Relaxation rate of a facilitated spin chain

In equilibrium the sites of an infinite chain independently hold 0 or 1, with probabilities 1/4 and 3/4. Site i is redrawn at rate 1 if all of {i + 1, i + 2, i + 3} are 1, and is frozen otherwise. Bound the generator's gap Δ.

All bounds are rounded outwards (lower ones down, upper ones up). The percentage after “at least” comes from the printed bounds, and is rounded down.

Minus the generator is H = Σhᵢ, where hᵢ = g(1 − average over site i), and the rate g depends on the context, which is written with a dot for that site. A site with 111 on its right is always mobile, so that string can spread to free any site, and only constants are invariant.

On 2 free sites (in parentheses) between fixed ones, the nonzero blocks of H are
(00,01,10,11)111: [[3,−3,0,0], [−1,4,0,−3], [0,0,3,−3], [0,−1,−1,2]]/4, eigenvalues 0, 1/2, 1, 3/2
(01,11)110: [[3,−3], [−1,1]]/4, eigenvalues 0, 1

On 3 free sites, the nonzero blocks of H are
(000,001,010,011,100,101,110,111)111: [[3,−3,0,0,0,0,0,0], [−1,4,0,−3,0,0,0,0], [0,0,3,−3,0,0,0,0], [0,−1,−1,5,0,0,0,−3], [0,0,0,0,3,−3,0,0], [0,0,0,0,−1,4,0,−3], [0,0,0,0,0,0,3,−3], [0,0,0,−1,0,−1,−1,3]]/4, characteristic polynomial x(2x − 1)(x − 1)(2x − 3)(8x² − 12x + 3)(8x² − 20x + 9), eigenvalues 0, (3 − √3)/4, 1/2, (5 − √7)/4, 1, …
(001,011,101,111)110: [[3,−3,0,0], [−1,4,0,−3], [0,0,3,−3], [0,−1,−1,2]]/4, eigenvalues 0, 1/2, 1, 3/2
(011,111)100 (and 1 more with this spectrum): [[3,−3], [−1,1]]/4, eigenvalues 0, 1

Upper bounds. A test function Σₓe^(ikx)uₓ gives Δ ≤ f/S, its Dirichlet form over its variance, per site. Below, [w] is 1 where the string w occurs and 0 elsewhere. For u = [000000] at k = 0, f sums probability × rate × |change|² over one direction of each move that contributes: 00000(1→0)111 81/262144 × 1/4 × 1. S is the Fourier sum of the covariances at all distances, and both come from unrounded values. The best few distinct bounds from each length of string, with k the best multiple of π/2 or π/3 for each u:
u | mean | covariance at distance 0, 1, … | k | S | f | Δ ≤
[0] | 1/4 | 3/16 | 0 | 3/16 | 81/1024 | 27/64
[00] | 1/16 | 15/256, 3/256 | 0 | 21/256 | 81/4096 | 27/112
[10] | 3/16 | 39/256, −9/256 | π | 57/256 | 243/4096 | 81/304
[000] | 1/64 | 63/4096, 15/4096, 3/4096 | 0 | 99/4096 | 81/16384 | 9/44
[010] | 3/64 | 183/4096, −9/4096, 27/4096 | π | 255/4096 | 243/16384 | 81/340
[0000] | 1/256 | 255/65536, 63/65536, 15/65536, 3/65536 | 0 | 417/65536 | 81/65536 | 27/139
[00000] | 1/1024 | 0.000976, 0.000243, 0.0000601, 0.0000143, … | 0 | 1695/1048576 | 81/262144 | 108/565
[000000] | 1/4096 | 0.000244, 0.0000610, 0.0000152, 3.76×10⁻⁶, … | 0 | 6813/16777216 | 81/1048576 | 144/757
Optimizing u on 2, 3, 7, 9 sites (2, 4, 64, 256 parameters, 0.4 s) gives Δ ≤ 0.239, 0.180, 0.0931, 0.0768.

Lower bounds. Let εₘ be the least nonzero level of m consecutive terms with the worst fixed boundary. Terms more than 3 apart commute, so their products are ≥ 0, and ‖h‖ ≤ 1. Squaring the block and adding its translates, as Knabe did, then gives Δ ≥ (mεₘ − 3²)/(m − 3), which no length below makes positive. More flexibly, a semidefinite program makes Σᵢⱼhᵢhⱼ/(m − |i − j|) − γΣhᵢ/m + Y⊗1 − 1⊗Y ≥ 0 on the block, where Y acts on the excited states of m − 1 terms, within each class of strings that they connect. Over all translates Y cancels and only distant products are missing, so H² ≥ γH and Δ ≥ γ.
m | largest matrix | εₘ ≥ | that boundary | unknowns in Y | γ | seconds
4 | 16 | 0.2159 | …111 | 36 | fails (≈ −0.38) | 0.03
5 | 32 | 0.1604 | …111 | 164 | fails (≈ −0.18) | 0.05
6 | 64 | 0.1303 | …111 | 703 | fails (≈ −0.069) | 0.4
7 | 128 | 0.1108 | …111 | 2919 | fails (≈ −0.021) | 10
8 | 256 | 0.0970 | …111 | – | not run | 0.05
9 | 512 | 0.0867 | …111 | – | not run | 0.4

So Δ ≤ 0.0768, and none of these lower bounds is positive. The level ε₉ exceeds Δ by at least 12%.